5-state Potts model on the trillium lattice, with J₁ and J₂

The infinite trillium lattice has sites (2,1,−1), (0,0,0), (−1,2,1), (1,−1,2), repeated with periods (4,0,0), (0,4,0) and (0,0,4), with metric R² = x² + y² + z². Each site has one of 5 colours s, and H = Σ J δ(sᵢ, sⱼ), counting each pair once, with couplings labelled by symmetry class.

class | R² | example | pairs per site
1 | 6 | (2,1,−1) to (0,0,0) | 3
2 | 14 | (0,0,0) to (3,2,1) | 6

Bound the ground-state energy per site, E₀, for (J₁, J₂) = (10, −1), (5, −3), (−1, 1) and (−20, 9).

With spatial averages P = ⟨δ(sᵢ, sⱼ)⟩, the energy per site is E = 3J₁P₁ + 6J₂P₂. An inequality that holds in every state of a small cluster can be averaged over all the cluster's symmetry images. That makes it a linear constraint on these moments in any configuration, periodic or not. Below, a, b, c, … are the values on a cluster's sites, in order, and brackets give the classes of their pairs. Each step adds a constraint that the last optimum violates, and minimizes E again. The steps were picked from a wider search, with the final certificate known.

For (10, −1), E = 30P₁ − 6P₂. Term by term, E ≥ −6 at the moments (P₁, P₂) = (0, 1).
On the triangle a (0,0,0), b (3,2,1), c (1,3,2) [bc in class 1; ab, ac in 2], weights −1, 1, 1 give ⟨Σ N²⟩ = 3 + 2P₁ − 4P₂ ≥ 1, or L₁ = 1 + P₁ − 2P₂ ≥ 0. Here N is the total weight of the sites of one colour, and 5 integers with a given sum have the least Σ N² when as equal as possible. It was −1 at the last optimum; now linear programming gives E ≥ −3 at (0, 1/2).
On the tetrahedron a (0,0,0), b (3,2,1), c (1,3,2), d (2,1,3) [bc, bd, cd in 1; ab, ac, ad in 2], weights −1, 1, 1, 1 give ⟨Σ N²⟩ = 4 + 6P₁ − 6P₂ ≥ 1+1, or L₂ = 1 + 3P₁ − 3P₂ ≥ 0. It was −1/2; now E ≥ −2 at (0, 1/3).
The certificate is E + 2 = 2L₂ + 24P₁, in which no term is negative. From above, a search of periodic cells suggests colour 1 where 2x + y + z ≡ 0 mod 8; colour 2 for 4; colour 3 for 5, 7; otherwise colour 4 (8-site cell). Per cell 0 of 24 and 16 of 48 pairs are alike, which matches the optimum, so E₀ = −2.
Relative to the ordering energy (a uniformly random configuration’s energy minus this one’s), 24/5 + 2 = 34/5, the gap went 59%, 15%, 0, and dropping one constraint reopens it to 15% (L₂). For general couplings the multipliers are −2J₂ on L₂ and 3J₁ + 6J₂ on P₁. Varying J₂ alone, the proof holds for −5 ≤ J₂ ≤ 0. Below −5 the structure is beaten by colour 1 where 2x + y + z ≡ 0, 1, 3 mod 8; otherwise colour 2 (8-site cell), with moments (1/3, 2/3). Above 0 it is beaten by colour 1 where x ≡ 1 mod 4; colour 2 for 2; colour 3 for 3; otherwise colour 4 (4-site cell), with moments (0, 0).

For (5, −3), E = 15P₁ − 18P₂. With L₁ and L₂, E ≥ −7 at (1/3, 2/3).
The certificate is E + 7 = 3L₁ + 4L₂. Take colour 1 where 2x + y + z ≡ 0, 1, 3 mod 8; otherwise colour 2 (8-site cell). Per cell 8 of 24 and 32 of 48 pairs are alike, which matches the optimum, so E₀ = −7.
Relative to the ordering energy, −3/5 + 7 = 32/5, dropping one constraint reopens the gap to 16% (L₁) or 31% (L₂). For general couplings the multipliers are −3J₁ − 6J₂ on L₁ and 2J₁ + 2J₂ on L₂. Varying J₂ alone, the proof holds for −5 ≤ J₂ ≤ −5/2. Below −5 the structure is beaten by colour 1 everywhere, with moments (1, 1). Above −5/2 it is beaten by colour 1 where 2x + y + z ≡ 0 mod 8; colour 2 for 4; colour 3 for 5, 7; otherwise colour 4 (8-site cell), with moments (0, 1/3).

For (−1, 1), E = −3P₁ + 6P₂. With L₁ and L₂, E ≥ −3 at (1, 0).
On (2,1,−1), (0,0,0), (−1,2,1) [ab, bc in 1; ac in 2], weights 1, −1, 1 give ⟨Σ N²⟩ = 3 − 4P₁ + 2P₂ ≥ 1, or L₃ = 1 − 2P₁ + P₂ ≥ 0. It was −1; now E ≥ −3/2 at (1/2, 0).
On the tetrahedron a (2,1,−1), b (0,0,0), c (−1,2,1), d (1,−1,2) [ab, bc, bd in 1; ac, ad, cd in 2], weights 1, −1, 1, 1 give ⟨Σ N²⟩ = 4 − 6P₁ + 6P₂ ≥ 1+1, or L₄ = 1 − 3P₁ + 3P₂ ≥ 0. It was −1/2; now E ≥ −1 at (1/3, 0).
The certificate is E + 1 = L₄ + 3P₂. Take colour 1 where y + z ≡ 1, 7 mod 8; colour 2 for 3, 5; colour 3 for 4; otherwise colour 4 (8-site cell). Per cell 8 of 24 and 0 of 48 pairs are alike, which matches the optimum, so E₀ = −1.
Relative to the ordering energy, 3/5 + 1 = 8/5, the gap went 125%, 31%, 0, and dropping one constraint reopens it to 31% (L₄). The simpler choice of colour 1 where x ≡ 1 mod 4; colour 2 for 2; colour 3 for 3; otherwise colour 4 (4-site cell) has moments (0, 0), so the certificate's nonzero term is L₄ = 1, and it lies 1 above the lower bound.

For (−20, 9), E = −60P₁ + 54P₂. With L₁ to L₄, E ≥ −22 at (2/3, 1/3).
The certificate is E + 22 = 6L₃ + 16L₄. Take colour 1 where y + z ≡ 0, 1, 7 mod 8; otherwise colour 2 (8-site cell). Per cell 16 of 24 and 16 of 48 pairs are alike, which matches the optimum, so E₀ = −22.
Relative to the ordering energy, −6/5 + 22 = 104/5, dropping one constraint reopens the gap to 9.6% (L₃) or 38% (L₄). As P₂ = 1/3 − L₃ + (2/3)L₄, any configuration within ε of E₀ has 1/3 − (1/6)ε ≤ P₂ ≤ 1/3 + (1/24)ε.

The searches whose results were kept took under 0.01 s, with candidate clusters and inequalities already listed.